Pairing of 6 active spin-½ fermions in momentum shells of a periodic square: quasi-spin bounds

Above five frozen levels, the model keeps five levels at ε = 0, 1, 2, 5, 8 (in model units), with room for Ω = 4, 4, 8, 8, 4 time-reversed pairs. All 6 spin-½ fermions are paired (seniority 0). With p_j pairs in level j, and S₊ = Σ S_j₊ creating a pair in any state,
H = 2 p₂ + 4 p₃ + 10 p₄ + 16 p₅ − G S₊S₋, G = 1.5.
Bound the lowest energy E in this sector.

Bounds are rounded outwards (lower ones down, upper ones up), and the terms that go into them to the safe side. Gaps come from the printed numbers, unless stated otherwise.

The levels are quasi-spins 2, 2, 4, 4, 2, with S_j₊S_j₋ = p_j(Ω_j − p_j + 1). The Fermi sea p = (3, 0, 0, 0, 0) gives E ≤ 0 − 1.5·(3·2) = −9. The total quasi-spin is ≤ 14, so its Casimir gives S₊S₋ ≤ 3·26 = 78 and E ≥ 0 − 1.5·78 = −117. The state φ that attains 78 fills each level to 3/28, and has energy (3/28)·184 − 117 ≤ −97.2.

Cauchy–Schwarz. With weights w = 0.167, 0.158, 0.299, 0.261, 0.115 of sum 1, S₊S₋ ≤ Σ S_j₊S_j₋/w_j, so H ≥ Σ f_j(p_j) with convex f_j:
f₁ = −(1.5/0.167) p(5 − p), increments −35.9, −18.0, 0, 18.0
f₂ = 2 p − (1.5/0.158) p(5 − p), increments −36.0, −17.0, 2.0, 21.0
f₃ = 4 p − (1.5/0.299) p(9 − p), increments −36.1, −26.1, −16.1, −6.0, 4.0, 14.0, 24.1, 34.1
f₄ = 10 p − (1.5/0.261) p(9 − p), increments −36.0, −24.5, −13.0, −1.5, 10.0, 21.5, 33.0, 44.5
f₅ = 16 p − (1.5/0.115) p(5 − p), increments −36.2, −10.1, 16.0, 42.1
The 3 smallest increments end at −36.0 (next: −36.0) and give p = (0, 0, 1, 1, 1), so E ≥ 0 + 0 − 36.14 − 35.98 − 36.18 ≥ −108.3.

Cooper pairs as bosons. Since p_j ≥ S_j₊S_j₋/Ω_j, Cauchy–Schwarz shows that each pair has at least the energy z, for any z < 0 with G Σ Ω_j/(2ε_j − z) ≤ 1. At z = −36.04 that sum is 1.5·(4/36.04 + 4/38.04 + 8/40.04 + 8/46.04 + 4/52.04) < 1, so E ≥ 3·(−36.04) ≥ −108.2.

Two-level pieces. Write H as a sum of four pieces, each with one step of the spectrum and a share of G, so that E is at least the sum of their minima. With q pairs above level k, a piece is tridiagonal in q, for two quasi-spins that Perron–Frobenius makes maximal.
k | piece | quasi-spins | q | lowest ≥
1 | 2 q − 0.21 S₊S₋ | 2, 12 | 0 to 3 | −11.53
2 | 2 q − 0.24 S₊S₋ | 4, 10 | 0 to 3 | −14.81
3 | 6 q − 0.69 S₊S₋ | 8, 6 | 0 to 3 | −47.31
4 | 6 q − 0.36 S₊S₋ | 12, 2 | 0 to 3 | −26.38
Piece 1 has diagonal (−1.26, −4.3, −6.5, −7.86) and off-diagonal −0.21·(12, √276, √264). Shifted by 11.53, its pivots are 10.3, 6.61, 3.19, 0.019 > 0.
Piece 2 has diagonal (−4.32, −6.16, −7.04, −6.96) and off-diagonal −0.24·(√360, √532, √432). Shifted by 14.81, its pivots are 10.5, 6.67, 3.18, 0.020 > 0.
Piece 3 has diagonal (−28.98, −22.98, −14.22, −2.7) and off-diagonal −0.69·(√504, √660, √480). Shifted by 47.31, its pivots are 18.3, 11.2, 5.13, 0.080 > 0.
Summing all four, E ≥ −100.03.

Barta. No off-diagonal element of H is positive, so E is at least the least local energy Hψ/ψ of any ψ > 0. With the amplitude Π x_j^p_j on each placement of the 3 pairs, Hψ/ψ = Σ 2ε_j p_j − G[3 + (Σ p_j/x_j)(Σ (Ω_j − p_j) x_j)]. For x = 1, 0.9474, 0.9001, 0.7828, 0.6925, the five lowest of the 35 fillings p and the highest are
(0, 0, 0, 0, 3): 48 − 1.5·(3 + 4.33213·21.9453) ≥ −99.105
(0, 3, 0, 0, 0): 6 − 1.5·(3 + 3.16657·21.1806) ≥ −99.105
(3, 0, 0, 0, 0): 0 − 1.5·(3 + 3·21.0228) ≥ −99.103
(0, 0, 3, 0, 0): 12 − 1.5·(3 + 3.33297·21.3225) ≥ −99.101
(0, 0, 0, 3, 0): 30 − 1.5·(3 + 3.8324·21.6744) ≥ −99.098
(2, 0, 0, 0, 1): 16 − 1.5·(3 + 3.44405·21.3303) ≥ −98.694
So E ≥ −99.105.

The projected BCS state (S₁₊ + 0.95 S₂₊ + 0.9 S₃₊ + 0.78 S₄₊ + 0.69 S₅₊)³|0⟩/3! has a squared norm of about 1347, the t³ coefficient of (1 + t)⁴ (1 + 0.9025 t)⁴ (1 + 0.81 t)⁸ (1 + 0.6084 t)⁸ (1 + 0.4761 t)⁴. It has ⟨p⟩ ≈ 0.563, 0.513, 0.929, 0.712, 0.282 and, from unrounded values, Σ 2ε_j⟨p_j⟩ ≤ 16.3843 and ⟨S₊S₋⟩ ≥ 76.91025, so E ≤ 16.3843 − 1.5·76.91025 ≤ −98.981. Barta's least and greatest local energies Hψ/ψ for a converged ψ > 0 (35 components, 10 ms) give −98.982 ≤ E ≤ −98.981, with ⟨p⟩ ≈ 0.562, 0.510, 0.930, 0.716, 0.282. That upper bound is a gain of 89.981 on the sea, which this projected state matches to these digits.

The column G = 1.5 gives the gap from each lower bound above to −98.981, as a share of that gain. The other two use their own gains, and retuned, unrounded bounds.
method | G = 0.375 | G = 1.5 | G = 6 | time
Casimir | 108% | 20% | 4.7% | <1 ms
Cauchy–Schwarz | 19% | 10% | 8.7% | 70 ms
bosons | 20% | 10% | 3.5% | 90 ms
two-level pieces | 17% | 1.2% | 0.068% | 50 ms
Barta | 2.4% | 0.14% | 0.0083% | 20 ms